Finite-size gap criteria for a qutrit chain with a matrix-product ground state

On an infinite chain with the states |0⟩, |1⟩, |2⟩, Ω has amplitudes ⋯A(s₁)A(s₂)⋯, where
A(0) = [[1,0], [1,−1]]
A(1) = [[1,1], [−1,0]]
A(2) = [[1,−1], [−1,−1]]
In H = Σhᵢ, each h projects 2 adjacent sites on the kernel of their density matrix in Ω. Bound the bulk gap Δ.

All bounds are rounded outwards (lower ones down, upper ones up). The percentage width comes from the printed bounds, as does the percentage after “at least”, which is rounded down.

The entries of A(s₁)A(s₂) give the 2-site states that occur in Ω:
(1,1): |00⟩ + |01⟩ + |02⟩ + 2|10⟩ + 2|21⟩ + 2|22⟩
(1,2): |01⟩ − |02⟩ − |10⟩ + |11⟩ − 2|12⟩ + |20⟩ + |21⟩
(2,1): 2|01⟩ + 2|02⟩ − |10⟩ − |11⟩ − |12⟩ − 2|20⟩
(2,2): |00⟩ + |01⟩ − |11⟩ + |12⟩ + |20⟩ − |21⟩ + 2|22⟩
They span 4 of 9 dimensions. Products of length 2 span all 2×2 matrices and 3 sites have exactly 4 zero-energy states. So on any longer stretch those differ only by their end indices, and Ω is the infinite chain's only one. The range of h is the orthogonal complement, spanned by these orthogonal vectors (squared norms in brackets):
φ₁ = |00⟩ − |02⟩ − |20⟩ (3)
φ₂ = |10⟩ − |12⟩ − |21⟩ (3)
φ₃ = |00⟩ − 2|01⟩ + |02⟩ − |10⟩ − |12⟩ + |22⟩ (9)
φ₄ = 3|00⟩ + |01⟩ + 2|02⟩ + 3|11⟩ + |12⟩ + |20⟩ − |21⟩ − 2|22⟩ (30)
φ₅ = 19|00⟩ − 2|01⟩ + |02⟩ + 5|10⟩ − 36|11⟩ − 7|12⟩ + 18|20⟩ + 12|21⟩ − 26|22⟩ (2880)

H² is H plus anticommutators, and only those of overlapping terms can be negative. Projectors obey {h₁,h₂} ≥ −c(h₁ + h₂), where c² is the largest eigenvalue x < 1 of h₁h₂. Its distinct blocks with such an x above 0:
On the 27 states connected to |000⟩ h₁ and h₂ have ranks 15 and 15; x = 0.477
So c ≤ 0.691: H² ≥ (1 − 2c)H has coefficient −0.382 and fails.

Finite-size criteria. Let εₘ be the least nonzero level of m consecutive terms. Here ε₅ ≥ 0.2377, so for weights wⱼ the translates of (Σwⱼhⱼ)² sum to at least ε₅(Σwⱼ)²H/5, by Cauchy–Schwarz. That sum counts the products of terms n apart with weight qₙ = Σwⱼwⱼ₊ₙ. Compared with q₁H², it lacks only products of commuting terms, which are ≥ 0, and h² = h bounds its excess.
Knabe's flat weights: w = (1, 1, 1, 1, 1), q = (5, 4, 3, 2, 1), so 4H² + H ≥ (5²/5)·0.2377H, and Δ ≥ 0.0471.
Gosset and Mozgunov's j(m + 1 − j): w = (5, 8, 9, 8, 5), q = (259, 224, 154, 80, 25), so 224H² + 35H ≥ (35²/5)·0.2377H, and Δ ≥ 0.103.

The transfer map E(X) = ΣA(s)XA(s)ᵀ is [[3,0,0,2], [−1,−2,0,1], [−1,0,−2,1], [3,0,0,2]] on X₁₁,X₁₂,X₂₁,X₂₂. From (x + 2)²x(x − 5) = 0 its top eigenvalue is λ = 5, with left eigenvector L = diag(3, 2) and right R = diag(1, 1). The next in modulus is −2, so the correlation length is 1.09.

Upper bound. Superpose, with phases zˣ = e^(ikx), the states in which site x has B in place of A, where B(0) = e₁₂, B(1) = 3e₁₁ − e₂₁, B(2) = e₁₁ + e₁₂ − 2e₂₁ in matrix units eᵢⱼ. A term of H feels only the copies with B under it, and each φ contributes:
φ | N = ⟨φ|BA + zAB⟩ | tr(N†LNR)/‖φ‖²
φ₁ | −ze₁₁ + (1−z)e₁₂ + (2−3z)e₂₁ + ze₂₂ | 37/3 − 10 cos k
φ₂ | −3ze₁₁ + 2e₁₂ + (2+3z)e₂₁ + e₂₂ | 67/3 + 8 cos k
φ₃ | (−4−z)e₁₁ + (−1+z)e₁₂ − 3ze₂₁ + (1+3z)e₂₂ | 95/9 + (10/3) cos k
φ₄ | 14e₁₁ + (3+5z)e₁₂ + (−4+5z)e₂₂ | 386/15 + (1/3) cos k
φ₅ | (−58−100z)e₁₁ + (−61+10z)e₁₂ + (30+60z)e₂₁ + (−47+30z)e₂₂ | 66773/2880 + (545/48) cos k
The sum 6025/64 + (625/48) cos k, over λ²tr(LR) = 125, is the energy per site: 623/960 at k = π. Less their component 3/5 along Ω, copies 0,1,2,3 sites apart overlap by 37/25, −66/125, 132/625, −264/3125, and the Fourier sum of all overlaps is the squared norm per site, 81/25. So Δ ≤ 0.201. The single mode Σₓe^(ikx)(Oₓ − ⟨O⟩)Ω with O = |2⟩⟨0| and k = π gives 0.528. Optimizing B on 1, 2, 3, 4, 5 sites (8, 24, 72, 216, 648 parameters, 2 s) gives Δ ≤ 0.199, 0.1915, 0.1910, 0.1909, 0.1909 at k = π.

The lower bounds from each length follow. A semidefinite program also finds a γ for which H² − γH splits into positive m-term pieces and positive distant products, so Δ ≥ γ.
m | largest matrix | εₘ ≥ | Knabe | Gosset–Mozgunov | unknowns in the program | γ | seconds
2 | 27 | 0.3095 | none | none | 15 | fails (≈ −0.058) | 0.01
3 | 81 | 0.2791 | none | none | 276 | 0.163 | 0.1
4 | 243 | 0.2526 | 0.00346 | 0.0626 | 3003 | 0.1867 | 9
5 | 729 | 0.2377 | 0.0471 | 0.103 | – | not run | 0.5

So 0.1867 ≤ Δ ≤ 0.1909, a width of 2.2% of the upper bound. The level ε₅ exceeds Δ by at least 24%.

Multiplying A(2) by t and rebuilding h gives these brackets, from γ on 3 terms and B on 4 sites:
t | correlation length | Δ
1/3 | 1.68 | 0.0297 to 0.0361
1/2 | 1.18 | 0.0804 to 0.0931
1 | 1.09 | 0.163 to 0.191
2 | 3.14 | 0 to 0.0215
3 | 6.49 | 0 to 0.00221